Weighted cluster bounds for the Hubbard model on the chain of edge-sharing hexagons at n = 1/2

Spin-½ electrons move on an infinite one-dimensional lattice with sites A, B, C and D in each cell. Each cell's bonds, with the far end's cell offset in brackets, are of two types:
  α (legs): A–B, C–D, B–A(1), D–C(1)
  β (rungs): A–C
Coordination numbers are 3 for A and C, and 2 for B and D.

  H = −Σ_bonds t T_ij + Σ_sites U d_i,

with T_ij = Σ_σ (c†_iσ c_jσ + h.c.), n_i = n_i↑ + n_i↓ and d_i = n_i↑ n_i↓. Here t = 1 and U = 2. There are n = 1/2 electrons per site, or 2 per cell, and e is the ground-state energy per site. How well do clusters of 2 to 8 sites, and stars, bound e from below?

Bounds are rounded outwards (lower ones down, upper ones up), and levels are rounded down unless marked “about”. Unless stated otherwise, gaps and percentages come from the printed numbers.

Single bonds. Sharing each site's terms equally among its bonds writes H − μ Σ n_i, with μ = −2.2, as a sum of two-site operators h.
  α, 4 per cell (1 = A, 2 = B): h = −T_12 + (2/3) d_1 + d_2 + (11/15) n_1 + 1.1 n_2. Its covalent and two ionic singlets form [[11/6, −√2, −√2], [−√2, 32/15, 0], [−√2, 0, 3.2]]. With N = 0 to 4 electrons the lowest levels are 0, −0.1, 0.1611, 43/12 − 0.05√449 ≥ 2.5238 and 16/3.
  β, 1 per cell (1 = A, 2 = C): h = −T_12 + (2/3)(d_1 + d_2) + (11/15)(n_1 + n_2). Its covalent and even ionic singlets form [[22/15, −2], [−2, 32/15]]. The levels are 0, −4/15, 1.8 − (1/3)√37 ≥ −0.2276, 28/15 and 64/15.
A cell has ⟨Σ n_i⟩ = 2, so e ≥ [4 × (−0.1) − 0.2667 − 2.2 × 2]/4 ≥ −1.2667.

Stars. Give each site its own terms, with μ = −0.5, and half of each of its bonds. Its neighbours then enter through a single orbital 2, with hopping ½√(Σt²).
  A and C: Σt² = 3 × 1², so h = −√0.75 T_12 + 2 d_1 + 0.5 n_1, with lowest levels 0, 0.25 − 0.25√13 ≥ −0.6514, −1.1572, 1.75 − 0.25√37 ≥ 0.2293 and 3 for N = 0 to 4.
  B and D: Σt² = 2 × 1², so h = −√0.5 T_12 + 2 d_1 + 0.5 n_1, with lowest levels 0, −0.5, 1.25 − 0.25√73 ≥ −0.8861, 1.75 − 0.25√33 ≥ 0.3138 and 3 for N = 0 to 4.
So e ≥ [2 × (−1.1572) + 2 × (−0.8861) − 0.5 × 2]/4 ≥ −1.2717.

Upper bounds come from trial states. Uncorrelated sites, filled at random so as to minimize just the on-site terms, have energy 0. A Hartree–Fock state in a doubled cell (local spins up to 0.09, hardly any net spin) gives e ≤ −0.8686. Matrix-product states of bond dimension 16, 40 and 100 give e ≤ −0.8680, −0.8868 and −0.8937. A gap is the distance from a lower bound to −0.8937, relative to the energy 0.8937 gained over the uncorrelated sites.

Anderson's clusters. Averaging a ground state over the lattice's symmetries keeps its energy and gives equivalent terms equal means. The equivalent sites are A ~ C and B ~ D. So if a cluster operator h has the same total coefficient, for each type of term, as one cell of H − μ Σ n_i, then 4e − 2μ = ⟨h⟩, which is at least the lowest level λ of h over all sectors of particle number and Sᶻ. Each bound has its own best μ, and a cluster's means refer to a mixture of the lowest states of h with the right density. The table gives the lower bound on e when each total is shared equally, and when the shares are optimized. Sites are named by position, so B1 is site B of cell 1.
row | sites | shape | bonds | largest sector | equal weights | optimized | gap | seconds
(a) | A0 B0 C0 | path | 1α 1β | 9 | −1.3615 | −1.1882 | 33% | <0.1
(b) | A0 B0 C0 D0 | path | 2α 1β | 36 | −1.1853 | −1.1853 | 33% | <0.1
(c) | B0 A1 B1 C1 | star | 2α 1β | 36 | −1.3502 | −1.1736 | 31% | <0.1
(d) | A0 B0 C0 D0 A1 | path | 3α 1β | 100 | −1.1380 | −1.0984 | 23% | 0.2
(e) | A0 B0 A1 B1 C1 | tree | 3α 1β | 100 | −1.1676 | −1.0614 | 19% | 0.2
(f) | A0 B0 C0 D0 A1 C1 | 6-ring | 4α 2β | 400 | −1.0109 | −1.0109 | 13% | 0.2
(g) | A0 B0 A1 B1 C1 A2 | tree | 4α 1β | 400 | −1.1046 | −1.0321 | 15% | 0.5
(h) | A0 B0 C0 D0 A1 B1 C1 | 6-ring, one dangling site | 5α 2β | 1225 | −1.0100 | −0.9682 | 8.3% | 2
(i) | A0 B0 D0 A1 B1 C1 D1 | tree | 5α 1β | 1225 | −1.0893 | −1.0185 | 14% | 1
(j) | A0 B0 C0 D0 A1 B1 C1 D1 | 6-ring, two dangling sites | 6α 2β | 4900 | −0.9980 | −0.9534 | 6.7% | 8
With equal weights (i) loses to some smaller cluster. Optimized, (h) with 7 sites beats every equal-weight row.

Number the sites as listed, from 1. Row (a) has bonds α 12, β 13. Its optimized weights, at μ = −2.03, round to
  h = −4 T_12 − T_13 + 2.95 d_1 + 1.05 d_3 + 4 d_2 + 3.42 n_1 + 0.64 n_3 + 4.06 n_2.
With 0, 1, 2, … electrons the lowest levels are about 0.00, −0.695, −0.691, 0.99, 3.19, 12.90, 24.24. The proved minimum gives e ≥ [−0.6946 − 2.03 × 2]/4 ≥ −1.1887. A separate certificate, not shown, has less rounded coefficients, and its own minimum over all particle numbers gives −1.1882.

Row (e) has bonds α 12 23 34, β 35. Its optimized weights, at μ = −0.98, round to
  h = −1.21 T_12 − 1.96 T_23 − 0.83 T_34 − T_35 + 0.12 d_1 + 3.24 d_3 + 0.64 d_5 + 3.33 d_2 + 0.67 d_4 + 0.5 n_1 + 1.42 n_3 + 0.04 n_5 + 1.91 n_2 + 0.05 n_4.
The levels are about 0.00, −1.35, −2.287, −2.284, −2.21, −1.90, −1.28, 0.53, 2.73, 8.67, 15.84. The proved minimum gives e ≥ [−2.2870 − 0.98 × 2]/4 ≥ −1.0618. A separate certificate with less rounded coefficients gives −1.0614.

Row (g) has bonds α 12 23 34 46, β 35. Its optimized weights, at μ = −1.04, round to
  h = −1.34(T_12 + T_46)/2 − 2.66(T_23 + T_34)/2 − T_35 − 0.02(d_1 + d_6)/2 + 3.31 d_3 + 0.71 d_5 + 4(d_2 + d_4)/2 + 0.63(n_1 + n_6)/2 + 1.4 n_3 + 0.05 n_5 + 2.08(n_2 + n_4)/2.
The levels are about 0.00, −1.21, −2.023, −2.049, −2.047, −1.95, −1.76, −0.75, 0.43, 2.46, 5.35, 10.23, 16.32. The proved minimum gives e ≥ [−2.0487 − 1.04 × 2]/4 ≥ −1.0322. A separate certificate with less rounded coefficients gives −1.0321.

Row (h) has bonds α 12 25 34 47 56, β 13 57. In its certificate, at μ = −1.08, h is the sum over rows of the coefficient times the average of the operators.
operators | equal share | mean at equal shares (uncertified) | optimized coefficient, rounded
T_ij on α bonds, total −4:
  T_12 | 1/5 | 0.71 | −0.93
  T_25 | 1/5 | 1.20 | −1.11
  T_34 | 1/5 | 1.15 | −0.6
  T_47 | 1/5 | 0.93 | −0.73
  T_56 | 1/5 | 0.93 | −0.63
T_ij on β bonds, total −1:
  T_13 | 1/2 | 0.48 | −0.4
  T_57 | 1/2 | 0.39 | −0.6
d_i on A and C, total 4:
  d_1 | 1/4 | 0.01 | 0.85
  d_3 | 1/4 | 0.05 | 0.4
  d_5 | 1/4 | 0.10 | 1.98
  d_7 | 1/4 | 0.02 | 0.77
d_i on B and D, total 4:
  d_2 | 1/3 | 0.04 | 2.52
  d_4 | 1/3 | 0.06 | 1.13
  d_6 | 1/3 | 0.01 | 0.35
n_i on A and C, total 2.16:
  n_1 | 1/4 | 0.32 | 0.42
  n_3 | 1/4 | 0.57 | 0.38
  n_5 | 1/4 | 0.73 | 0.94
  n_7 | 1/4 | 0.41 | 0.42
n_i on B and D, total 2.16:
  n_2 | 1/3 | 0.53 | 1.05
  n_4 | 1/3 | 0.63 | 0.82
  n_6 | 1/3 | 0.32 | 0.29
The levels are about 0.00, −0.90, −1.60, −1.712, −1.715, −1.65, −1.40, −0.76, −0.01, 1.63, 3.50, 5.62, 8.16, 12.00, 16.64. The proved minimum gives e ≥ [−1.7152 − 1.08 × 2]/4 = −0.9688. A separate certificate with less rounded coefficients gives −0.9682. Equal weights let ⟨T_25⟩ exceed ⟨T_12⟩ by 0.49, and the optimum brings both to about 0.89.

Reweighting (h) gains 0.0418, or 36% of its gap at equal weights. By the unrounded bounds of separate runs, reweighting only n_i gives 76% of that gain, only d_i gives 58% and only T_ij gives 31%. Reweighting all but n_i gives 66%, all but d_i gives 86% and all but T_ij gives 83%.

The gap 0.0745 of (h) splits among the terms of H by the difference of their uncertified means:
term | coefficient per site | mean in the bound | in the best trial state | part of the gap
T_ij on α bonds | −1 | 0.8908 | 0.7824 | 0.108
T_ij on β bonds | −0.25 | 0.5715 | 0.7364 | −0.041
d_i on A and C | 1 | 0.0388 | 0.0483 | 0.010
d_i on B and D | 1 | 0.0268 | 0.0245 | −0.002

Result: −0.9534 ≤ e ≤ −0.8937, a gap of 6.7%. The lower bound comes from row (j), by a separate certificate that is not shown. The best mean-field energy found, −0.8686, is too high by 0.0251 to 0.0848.